The first gap of the optical superlattice 2 cos 2x − 3 cos 6x + 2 cos 8x

An atom on the infinite line has H = −d²/dx² + V with V = 2 cos 2x − 3 cos 6x + 2 cos 8x, of period π, in recoil units. Bound the gap between bands 1 and 2.

Bounds are rounded outwards (lower ones down, upper ones up). Percentages, and bounds on the gap for this V, come from the printed numbers.

V is even, so by Floquet theory gap n lies between the levels aₙ and bₙ that grow out of cos nx and sin nx. Here they are a₁ and b₁, of antiperiod π. Subdividing the period proves V ≥ v = −5.77, against −7 from the amplitudes alone.

a₁ is the lowest level among cos x, cos 3x, cos 5x, …, where
V cos x = cos x + cos 3x − 1.5 cos 5x − 0.5 cos 7x + cos 9x
V cos 3x = cos x − 1.5 cos 3x + 2 cos 5x − 1.5 cos 9x + cos 11x
V cos 5x = −1.5 cos x + 2 cos 3x + cos 7x − 1.5 cos 11x + cos 13x
Twice the mean of f(H − E)g, for f and g up to cos 5x, is the matrix

  [2 − E, 1, −1.5]
  [1, 7.5 − E, 2]
  [−1.5, 2, 25 − E]

At E = 1.68 its pivots in Gaussian elimination (exact in sign) are 0.320, 2.70 and −0.306. As one is negative, min–max gives a₁ < 1.68. On the omitted waves H − E ≥ q² + v − E, where q ≥ 7 is the wave number. So the Schur complement is at least the matrix minus Σ uuᵀ/(q² + v − E), with u each wave's column of couplings. For the lower bound take E = 1.65:

omitted | u | denominator
cos 7x | (−0.5, 0, 1) | 49 − 5.77 − 1.65 = 41.58
cos 9x | (1, −1.5, 0) | 81 − 5.77 − 1.65 = 73.58
cos 11x | (0, 1, −1.5) | 121 − 5.77 − 1.65 = 113.58
cos 13x | (0, 0, 1) | 169 − 5.77 − 1.65 = 161.58

The entries that change are
(1, 1): 0.35 − 0.25/41.58 − 1/73.58 ≈ 0.33040
(1, 2): 1 + 1.5/73.58 ≈ 1.02039
(1, 3): −1.5 + 0.5/41.58 ≈ −1.48797
(2, 2): 5.85 − 2.25/73.58 − 1/113.58 ≈ 5.81062
(2, 3): 2 + 1.5/113.58 ≈ 2.01321
(3, 3): 23.35 − 1/41.58 − 2.25/113.58 − 1/161.58 ≈ 23.29995

The pivots become 0.330, 2.66 and 0.176. As none is negative, a₁ ≥ 1.65.

b₁ is the lowest level among sin x, sin 3x, sin 5x, …, where
V sin x = −sin x + sin 3x + 1.5 sin 5x − 2.5 sin 7x + sin 9x
V sin 3x = sin x + 1.5 sin 3x − 1.5 sin 9x + sin 11x
V sin 5x = 1.5 sin x + sin 7x − 1.5 sin 11x + sin 13x
Up to sin 5x the matrix is

  [−E, 1, 1.5]
  [1, 10.5 − E, 0]
  [1.5, 0, 25 − E]

At E = −0.18 its pivots are 0.180, 5.12 and −0.872. As one is negative, b₁ < −0.18. For the lower bound take E = −0.35:

omitted | u | denominator
sin 7x | (−2.5, 0, 1) | 49 − 5.77 + 0.35 = 43.58
sin 9x | (1, −1.5, 0) | 81 − 5.77 + 0.35 = 75.58
sin 11x | (0, 1, −1.5) | 121 − 5.77 + 0.35 = 115.58
sin 13x | (0, 0, 1) | 169 − 5.77 + 0.35 = 163.58

The entries that change are
(1, 1): 0.35 − 6.25/43.58 − 1/75.58 ≈ 0.193355
(1, 2): 1 + 1.5/75.58 ≈ 1.019847
(1, 3): 1.5 + 2.5/43.58 ≈ 1.557366
(2, 2): 10.85 − 2.25/75.58 − 1/115.58 ≈ 10.811578
(2, 3): 0 + 1.5/115.58 ≈ 0.012978
(3, 3): 25.35 − 1/43.58 − 2.25/115.58 − 1/163.58 ≈ 25.301473

The pivots become 0.193, 5.43 and 0.376. As none is negative, b₁ ≥ −0.35.

So 1.83 ≤ a₁ − b₁ ≤ 2.03. With other numbers of waves in each sector:

waves | b₁ | a₁ | uncertainty/gap | time
1 | [−0.54, 0.01] | [1.32, 2.01] | 62% | 2 ms
2 | [−0.37, −0.09] | [1.60, 1.83] | 26% | 2 ms
3 | [−0.35, −0.18] | [1.651, 1.679] | 10% | 2 ms
4 | [−0.333, −0.314] | [1.651, 1.675] | 2.2% | 2 ms
5 | [−0.33164, −0.33149] | [1.6528, 1.6539] | 0.063% | 2 ms
6 | [−0.33164, −0.33149] | [1.652890, 1.652927] | 0.0094% | 2 ms
7 | [−0.331633, −0.331606] | [1.6528916, 1.6528982] | 0.0017% | 2 ms
8 | [−0.33163197, −0.33163115] | [1.6528917, 1.6528934] | 0.00013% | 2 ms

The gap therefore lies in [1.98452285, 1.98452537].

A band's Wannier function is centred on x = 0 if its two edges have the same parity, and on π/2 otherwise (Kohn, Zak). Certified with up to 24 waves, and rounded outwards:

band | bottom | top | centre
1 | a₀ ≥ −0.66 | b₁ ≤ −0.33 | π/2
2 | a₁ ≥ 1.65 | b₂ ≤ 3.37 | π/2
3 | a₂ ≥ 4.40 | a₃ ≤ 7.49 | 0

Changing one amplitude:

amplitude of cos 8x | a₁ − b₁
−2 | [1.78, 1.79]
0 | [1.88, 1.89]
1 | [1.93, 1.94]
2 | [1.98, 1.99]
4 | [2.07, 2.08]
6 | [2.16, 2.17]